The mixture A₃B₃C in a one-dimensional trap, with Gaussian forces

Three bosons A of mass 6, three bosons B of mass 6 and one particle C of mass 1 move in ℝ, each with p²/2m + ½mx² (ħ = ω = 1). A pair at distance r has V = 0.5 exp(−r²/4) for AA, V = −2 exp(−r²/4) for AB, V = 2 exp(−r²/4) for AC, V = 0 for BB and V = −1.5 exp(−r²/4) for BC. E is the ground-state energy.

Bounds, including those on the pairs' levels, are rounded outwards (lower ones down, upper ones up). The gap and percentages come from the printed numbers.

The total mass is 18 + 18 + 1 = 37. Post's identity makes H − 1/2 a sum of pair terms ½wp² + ½kr² + V, with k = mm′/37 and w = (m + m′)²/(37mm′). Bazley's projection certifies their levels.
pair | number | k | w | √(wk) | first order | level ≥
AA | 3 | 36/37 | 4/37 | 0.3243 | 0.1622 + 0.4804 | 0.6413
AB | 9 | 36/37 | 4/37 | 0.3243 | 0.1622 − 1.9215 | −1.7716
AC | 3 | 6/37 | 49/222 | 0.1892 | 0.0946 + 1.7598 | 1.0888
BB | 3 | 36/37 | 4/37 | 0.3243 | 0.1622 + 0 | 0.1621
BC | 3 | 6/37 | 49/222 | 0.1892 | 0.0946 − 1.3198 | −1.2841
So E ≥ 0.5 + 3 × 0.6413 − 9 × 1.7716 + 3 × 1.0888 + 3 × 0.1621 − 3 × 1.2841 = −13.6201.

The internal kinetic energy of A₃ and B₃ can be reshared, since any normalized mix of pᵢ − P/N, pⱼ − P′/N′ and two species' relative momentum is conjugate to r, with P and P′ their total momenta. A share s from N bosons of total mass M gives like pairs w = 4s/M, and n unlike pairs √w = Σ√(s(N − 1)²/Mn) + √((M + M′)²/37MM′n). A gives 0.267 (was 18/37) to AA, 0.672 (was 18/37) to AB and 0.061 (was 1/37) to AC; B gives 0.604 (was 18/37) to AB, 0.313 (was 18/37) to BB and 0.083 (was 1/37) to BC (0.61 s to optimize).
pair | w, rounded down | √(wk) | first order | level ≥
AA | 0.267 × 2/9 ≥ 0.059333 | 0.24027 | 0.1201 + 0.4852 | 0.6044
AB | [√(0.672 × 2/81) + √(0.604 × 2/81) + √(4/333)]² ≥ 0.12998 | 0.3556 | 0.1778 − 1.9144 | −1.7499
AC | [√(0.061 × 2/27) + √(361/1998)]² ≥ 0.24234 | 0.1982 | 0.0991 + 1.7503 | 1.0969
BB | 0.313 × 2/9 ≥ 0.069555 | 0.2601 | 0.1301 + 0 | 0.1300
BC | [√(0.083 × 2/27) + √(361/1998)]² ≥ 0.25348 | 0.2027 | 0.1014 − 1.3093 | −1.2692
Now E ≥ 0.5 + 3 × 0.6044 − 9 × 1.7499 + 3 × 1.0969 + 3 × 0.1300 − 3 × 1.2692 = −13.5628.

From above take exp(−½Σar²), with a = 0.94 for AA, 1.3 for AB, −0.13 for AC, 1 for BB and 0.37 for BC. A pair has ⟨r²⟩ = (1/2)R and ⟨exp(−r²/4)⟩ = (1 + R/4)^(−1/2), where R is its resistance in a network of conductances a. Modes within A have stiffness 3 × 0.94 + 3 × 1.3 − 1 × 0.13 = 6.59 and within B have stiffness 3 × 1.3 + 3 × 1 + 1 × 0.37 = 7.27. Energies are rounded up.
pair | R | (1/4)a(1/m + 1/m′) | (1/4)kR | ⟨V⟩ | all such pairs
AA | 2/6.59 ≈ 0.3035 | 0.0784 | 0.0739 | 0.4821 | 1.9032
AB | (2/3)/6.59 + (2/3)/7.27 + 1/11.099 ≈ 0.28296 | 0.1084 | 0.0689 | −1.9328 | −15.7995
AC | (2/3)/6.59 + 1/0.6238 ≈ 1.7042 | −0.0379 | 0.0691 | 1.6748 | 5.1180
BB | 2/7.27 ≈ 0.2751 | 0.0834 | 0.0670 | 0 | 0.4512
BC | (2/3)/7.27 + 1/0.7066 ≈ 1.507 | 0.1080 | 0.0611 | −1.2783 | −3.3276
With the centre of mass, E ≤ −11.1547.

So −13.5628 ≤ E ≤ −11.1547. The gap 2.4081 is 8.7% of the trial state's Σ|⟨V⟩| = 27.7, and resharing closed 2% of Post's. Gaussians of the unrounded widths overshoot the reshared levels by totals of 0.0014 for AA, 0.0075 for AB, 2.0477 for AC, 0.0006 for BB and 0.2822 for BC, leaving 0.0687 for the trial state's extra kinetic energy and rounding. Attraction wins, as E is below the free 3.5. Without the trap this state has internal energy −13.088 or less, so some of the atoms bind by themselves.

Changing only AB gives:
V for AB | A's share to AB | Post | reshared | upper
2 exp(−r²/4) | 0.14 | 20.798 | 20.947 | 23.125
−exp(−r²/4) | 0.608 | −4.896 | −4.858 | −2.470
−4 exp(−r²/4) | 0.754 | −31.156 | −31.041 | −28.613